The best order of 7 unequal ions in a quartic well

7 classical particles move on the x axis: 5 of kind A (charge q = 3, trap energy 0.75x⁴) and 2 of kind B (charge q = 4, trap energy x⁴). A pair at distance r adds qq′/r. Find the order in the ground state, and enclose its energy E₀.

Bounds, including the cost of other orders, are rounded outwards (lower ones down, upper ones up), and the closest rival's energy down and its slack up. Percentages come from the printed bounds.

In a fixed order each pair energy is convex in x′ − x, so it lies above its tangent at trial positions, a constant force qq′/r². The particles then decouple. With G the net force on one from the others, minimizing qx⁴/4 − Gx gives E ≥ E_trial − Σ [qx⁴/4 − Gx + ¾(G⁴/q)^(1/3)] for that whole order. Take ABAAABA at −2.17, −1.43, −0.69, 0, 0.69, 1.43, 2.17. For each later particle, a row gives the distance, the pair energy and the force on that particle.
A₁ | 0.74, 16.2162, 21.914 | 1.48, 6.0811, 4.109 | 2.17, 4.1475, 1.911 | 2.86, 3.1469, 1.1 | 3.6, 3.3333, 0.926 | 4.34, 2.0737, 0.478
B₂ | 0.74, 16.2162, 21.914 | 1.43, 8.3916, 5.868 | 2.12, 5.6604, 2.67 | 2.86, 5.5944, 1.956 | 3.6, 3.3333, 0.926
A₃ | 0.69, 13.0435, 18.904 | 1.38, 6.5217, 4.726 | 2.12, 5.6604, 2.67 | 2.86, 3.1469, 1.1
A₄ | 0.69, 13.0435, 18.904 | 1.43, 8.3916, 5.868 | 2.17, 4.1475, 1.911
A₅ | 0.74, 16.2162, 21.914 | 1.48, 6.0811, 4.109
B₆ | 0.74, 16.2162, 21.914
particle | G | qx³ | slack
A₁ | −30.438 | −30.655 | 0.000556
B₂ | −11.42 | −11.697 | 0.00157
A₃ | −1.377 | −0.986 | 0.0165
A₄ | 0 | 0 | 0
A₅ | 1.377 | 0.986 | 0.0165
B₆ | 11.42 | 11.697 | 0.00157
A₇ | 30.438 | 30.655 | 0.000556
The rows' pair energies sum to 34.9987 + 39.1959 + 28.3725 + 25.5826 + 22.2973 + 16.2162, and the trap adds 41.9638. The minimum for ABAAABA is therefore in [208.589, 208.627].

trial for ABAAABA | lower | upper | gap/E₀
equal spacing 0.7 from −2.1, matched to the equilibrium | 201.5 | 209.1 | 3.6%
equilibrium rounded to 0.1 | 201.8 | 209.0 | 3.5%
equilibrium rounded to 0.01 | 208.589 | 208.627 | 0.018%
equilibrium rounded to 0.001 | 208.62489 | 208.62501 | 5.8×10⁻⁵%

The closest rival, AABAABA, taken at −2.174, −1.507, −0.778, −0.01, 0.687, 1.425, 2.165, has the unbalanced forces 0.012, −0.032, 0.003, 0.027, −0.039, −0.009, 0.024, so it can't go below its energy less its slack, 208.812 − 0.005 = 208.807. Certifying all 12 orders (up to reflection) at their equilibria, in interval arithmetic, took 0.01 s.
rank | order | spacings | E, at least
1 | ABAAABA | 0.74, 0.74, 0.69, 0.69, 0.74, 0.74 | 208.62499
2 | AABAABA | 0.67, 0.73, 0.77, 0.70, 0.74, 0.74 | 208.812
3 | AAAABBA | 0.66, 0.66, 0.69, 0.78, 0.82, 0.74 | 208.935
4 | ABAAAAB | 0.74, 0.73, 0.69, 0.69, 0.66, 0.73 | 208.962
5 | AAABABA | 0.66, 0.66, 0.76, 0.77, 0.74, 0.74 | 208.993
6 | AABABAA | 0.67, 0.73, 0.77, 0.77, 0.73, 0.67 | 209.008
7 | AAAAABB | 0.66, 0.65, 0.68, 0.69, 0.75, 0.81 | 209.051
8 | AABAAAB | 0.67, 0.73, 0.76, 0.69, 0.66, 0.73 | 209.144
9 | AAABBAA | 0.67, 0.66, 0.77, 0.85, 0.73, 0.67 | 209.223
10 | AAAABAB | 0.66, 0.65, 0.68, 0.77, 0.74, 0.73 | 209.227
11 | BAAAAAB | 0.73, 0.66, 0.68, 0.68, 0.66, 0.73 | 209.304
12 | AAABAAB | 0.66, 0.66, 0.76, 0.77, 0.67, 0.73 | 209.318
The first equilibrium's energy is at most 208.62500. So 208.62499 ≤ E₀ ≤ 208.62500, and the ground state is ABAAABA. Any inequivalent order costs at least 0.18 more, about 0.086% of E₀.